When do the charges 2 and −5 bind the state (0,1,2)?

An electron in ℝ³ has H = −½Δ − 2/r_A + 5/r_B in atomic units, with A and B fixed R apart. In ξ = (r_A+r_B)/R and η = (r_B−r_A)/R, that state has axial angular momentum m = 2, no node in ξ and one node in η. We enclose the critical distance R* beyond which its energy E is negative.

Bounds are rounded outwards (lower ones down, upper ones up). Gaps and percentages come from the printed bounds, and the last table's shares are rounded down.

Far apart it is A's n = 4 parabolic state with n₁ = 0 and n₂ = 1, and E ≈ −1/8 + 5/R + 15/R², whose first two terms cancel at R = 40. By scaling, a level once bound stays so as R grows. At zero energy, 2r_Ar_B·H splits into X = −∂(ξ²−1)∂ + 4/(ξ²−1) + 3Rξ and Y = −∂(1−η²)∂ + 4/(1−η²) − 7Rη. The state is bound exactly when X's lowest eigenvalue α and Y's second β have α + β < 0.
Put κ² = 6R and x = κ(ξ−1). Expand in Laguerre functions, f = x e^(−x/2) Σ cₖLₖ⁽²⁾(x), whose squared norms go as the binomials C(k+2,2). X is the diagonal κ(2k+3) + κ²/2 + ¼, plus D†D with D = x d/dx + ½, minus 2κ/(x+2κ). D†D is a sum of squares, Σ ¼C(k+2,2)[k·cₖ₋₁ − (k+3)cₖ₊₁]². The last term is −1 plus more squares, since f²x/(x+2κ) is the minimum of (f−d)² + xd²/(2κ) over a second series d with coefficients dₖ. On series Σ (2l+1)uₗPₗ⁽²⁾(η) of associated Legendre functions, Y has the form Σ C(l+2,4)[(2l+1)(l²+l−7R)uₗ² + 7R(l+3)(uₗ−uₗ₊₁)²]. Dropping squares lowers every eigenvalue, setting coefficients to zero raises it, and the negative pivots of Gaussian elimination count a form's negative eigenvalues. Forms are shown rounded, but their pivots come from the exact ones.

Take κ = 15.5, so R = 961/24, and drop the squares that reach k ≥ 2 or l ≥ 14. X − 165 leaves a tail ≥ 62.8 and
0.875c₀² + 95.63c₁² + 0.25(3c₁)² + (c₀ − d₀)² + 3(c₁ − d₁)² + 0.09677(d₀ − d₁)²,
with the pivots 1.10 (d₀), 0.963 (c₀), 3.08 (d₁), 98.0 (c₁), so α ≥ 165. Y + 165 leaves a tail ≥ 94.7 and this matrix:
l | diagonal | to l+1 | pivot
2 | 855 | −1401 | 855
3 | 6195 | −8409 | 3898
4 | 24975 | −29431 | 6835
5 | 75075 | −78482 | −51652
6 | 188370 | −176584 | 307617
7 | 417690 | −353168 | 316324
8 | 846090 | −647474 | 451788
9 | 1598850 | −1109955 | 670932
10 | 2858625 | −1.804×10⁶ | 1.02×10⁶
11 | 4884165 | −2.806×10⁶ | 1.70×10⁶
12 | 8033025 | −4.209×10⁶ | 3.41×10⁶
13 | 6667115 | – | 1.47×10⁶
With one negative pivot, β ≥ −165, so R* ≥ 961/24.

Take κ = 16, so R = 128/3, and zero the coefficients with k ≥ 2 or l ≥ 14. X − 177 leaves the form
−1.75c₀² + 90.75c₁² + 0.25(3c₁)² + 0.75c₀² + 1.5(2c₁)² + (c₀ − d₀)² + 3(c₁ − d₁)² + 0.09375(d₀ − d₁)² + 0.375d₁²,
with the pivots 1.09 (d₀), −0.914 (c₀), 3.47 (d₁), 99.4 (c₁), so α < 177. Y + 177 leaves this matrix:
l | diagonal | to l+1 | pivot
2 | 915 | −1493 | 915
3 | 6615 | −8960 | 4178
4 | 26595 | −31360 | 7379
5 | 79695 | −83627 | −53587
6 | 199290 | −188160 | 329797
7 | 440370 | −376320 | 333018
8 | 888930 | −689920 | 463678
9 | 1674090 | −1182720 | 647538
10 | 2983365 | −1921920 | 823142
11 | 5081505 | −2.990×10⁶ | 594093
12 | 8333325 | −4484480 | −6.71×10⁶
13 | 13230945 | – | 1.62×10⁷
With 2 negative pivots, β < −177, so R* < 128/3.

With R tuned, longer cuts close in on R*:
Laguerre terms | Legendre terms | R* ≥ | R* < | gap/R* | time
2 | 3 | 14.2 | none | – | 6 ms
2 | 6 | 27 | 149 | 294% | 6 ms
2 | 9 | 34.9 | 44.7 | 24% | 7 ms
2 | 12 | 40.82 | 41.56 | 1.8% | 7 ms
3 | 15 | 41.4777 | 41.4798 | 0.0051% | 9 ms
4 | 18 | 41.47882 | 41.47948 | 0.0016% | 10 ms
6 | 18 | 41.4794452 | 41.4794481 | 7.0×10⁻⁶% | 20 ms
The estimate 40 was 3.6% too small.

Past 41.5, separation at E < 0 encloses the energy:
R | E | share of −1/8, at least | large-R series
46 | [−0.0122, −0.0121] | 9.6% | −0.00922
54 | [−0.0289, −0.0288] | 23% | −0.0273
66 | [−0.0466, −0.0465] | 37% | −0.0458
83 | [−0.0630, −0.0629] | 50% | −0.0626
120 | [−0.0824, −0.0823] | 65% | −0.0823
210 | [−0.101, −0.100] | 80% | −0.101